The bottom of a frustrated band on an infinite decorated chain of three sites per cell

The operator cᵢ† puts a particle on site i. H is the sum of h over all shifts of the site numbers by multiples of 3. Enclose the lowest one-particle energy E₀ for
  (a) h = (c₁†c₂ + c₁†c₃ − 2c₂†c₄ + 2c₂†c₅ + c₃†c₄ + 2c₃†c₅ + h.c.) + 2c₁†c₁ − c₂†c₂ + 2c₃†c₃
  (b) h = (−c₁†c₂ − c₁†c₃ − c₂†c₄ − c₂†c₅ + c₃†c₄ − c₃†c₅ + h.c.) − c₁†c₁ − c₃†c₃
  (c) h = (c₁†c₂ + c₁†c₃ − c₂†c₄ − 2c₂†c₅ − c₃†c₄ − c₃†c₅ + h.c.) + 2c₁†c₁ + 2c₂†c₂ − c₃†c₃
  (d) h = (−2c₁†c₂ − 2c₁†c₃ − 2c₂†c₄ + c₂†c₅ + c₃†c₄ − 2c₃†c₅ + h.c.) + c₂†c₂

Bounds are rounded outwards (lower ones down, upper ones up). Percentages come from the rounded numbers as printed.

(a) For amplitudes that gain a phase z = exp(ik) per cell, H becomes
  [2, 1 − 2z⁻¹, 1 + z⁻¹]
  [1 − 2z, −1 + 2z + 2z⁻¹, 2z⁻¹]
  [1 + z, 2z, 2]
Making every hopping negative can only lower E₀, as replacing ψ by |ψ| shows. The least ratio Hψ/ψ of any positive ψ is then a lower bound (Barta). With all hoppings negative and z = 1, (4, 9, 3) goes to (−25, −63, −20), so E₀ ≥ −7.

With the true signs, and x = cos k in [−1, 1], the leading minors of H + 6.6 are
  8.6
  38.4x + 43.16 ≥ 4.76, least at x = −1
  −24x² + 307.04x + 337.576 ≥ 6.536, least at x = −1
The last is never negative and the others are positive, so by Sylvester's criterion E₀ ≥ −6.6. But det(H + 6.5) = −24x² + 300x + 321.875 is −2.125 at x = −1, so a level lies below −6.5.

Hence −6.6 ≤ E₀ ≤ −6.5, a gap of 1.3% of the upper bound's depth below the spectrum's mean (at 1). Numerically (uncertified) E₀ ≈ −6.5249, so the lower bound has 75% of the slack.

(b) Now H(z) is
  [−1, −1 − z⁻¹, −1 + z⁻¹]
  [−1 − z, −z − z⁻¹, −z⁻¹]
  [−1 + z, −z, −1]
With all hoppings negative and z = 1, (5, 5, 4) goes to (−23, −24, −19), so E₀ ≥ −24/5 = −4.8.

With the true signs, the leading minors of H + 3.8 are
  2.8
  −7.6x + 8.64 ≥ 1.04, least at x = 1
  −8x² − 9.68x + 17.792 ≥ 0.112, least at x = 1
So E₀ ≥ −3.8. But det(H + 3.7) = −8x² − 8.58x + 15.473 is −1.107 at x = 1, so a level lies below −3.7.

Hence −3.8 ≤ E₀ ≤ −3.7, a gap of 3.3% of the upper bound's depth below the spectrum's mean (at −2/3). Numerically E₀ ≈ −3.7913, so the upper bound has 91% of the slack.

(c) Now H(z) is
  [2, 1 − z⁻¹, 1 − z⁻¹]
  [1 − z, 2 − 2z − 2z⁻¹, −z⁻¹]
  [1 − z, −z, −1]
With all hoppings negative and z = 1, (3, 5, 4) goes to (−12, −20, −15), so E₀ ≥ −4.

With the true signs, the leading minors of H + 2.7 are
  4.7
  −16.8x + 20.09 ≥ 3.29, least at x = 1
  −4x² − 15.16x + 20.053 ≥ 0.893, least at x = 1
So E₀ ≥ −2.7. But det(H + 2.6) = −4x² − 13.04x + 16.856 is −0.184 at x = 1, so a level lies below −2.6.

Hence −2.7 ≤ E₀ ≤ −2.6, a gap of 2.8% of the upper bound's depth below the spectrum's mean (at 1). Numerically E₀ ≈ −2.6180, so the lower bound has 82% of the slack.

(d) Now H(z) is
  [0, −2 − 2z⁻¹, −2 + z⁻¹]
  [−2 − 2z, 1 + z + z⁻¹, −2z⁻¹]
  [−2 + z, −2z, 0]
With all hoppings negative and z = 1, (9, 9, 7) goes to (−57, −59, −45), so E₀ ≥ −59/9 ≥ −6.56.

With the true signs, the leading minors of H + 3.9 are
  3.9
  −0.2x + 11.11 ≥ 10.91, least at x = 1
  −24x² + 0.82x + 27.229 ≥ 2.409, least at x = −1
So E₀ ≥ −3.9. But det(H + 3.8) = −24x² − 0.32x + 23.712 is −0.608 at x = 1, so a level lies below −3.8.

Hence −3.9 ≤ E₀ ≤ −3.8, a gap of 2.4% of the upper bound's depth below the spectrum's mean (at 1/3). Numerically E₀ ≈ −3.8134, so the lower bound has 87% of the slack.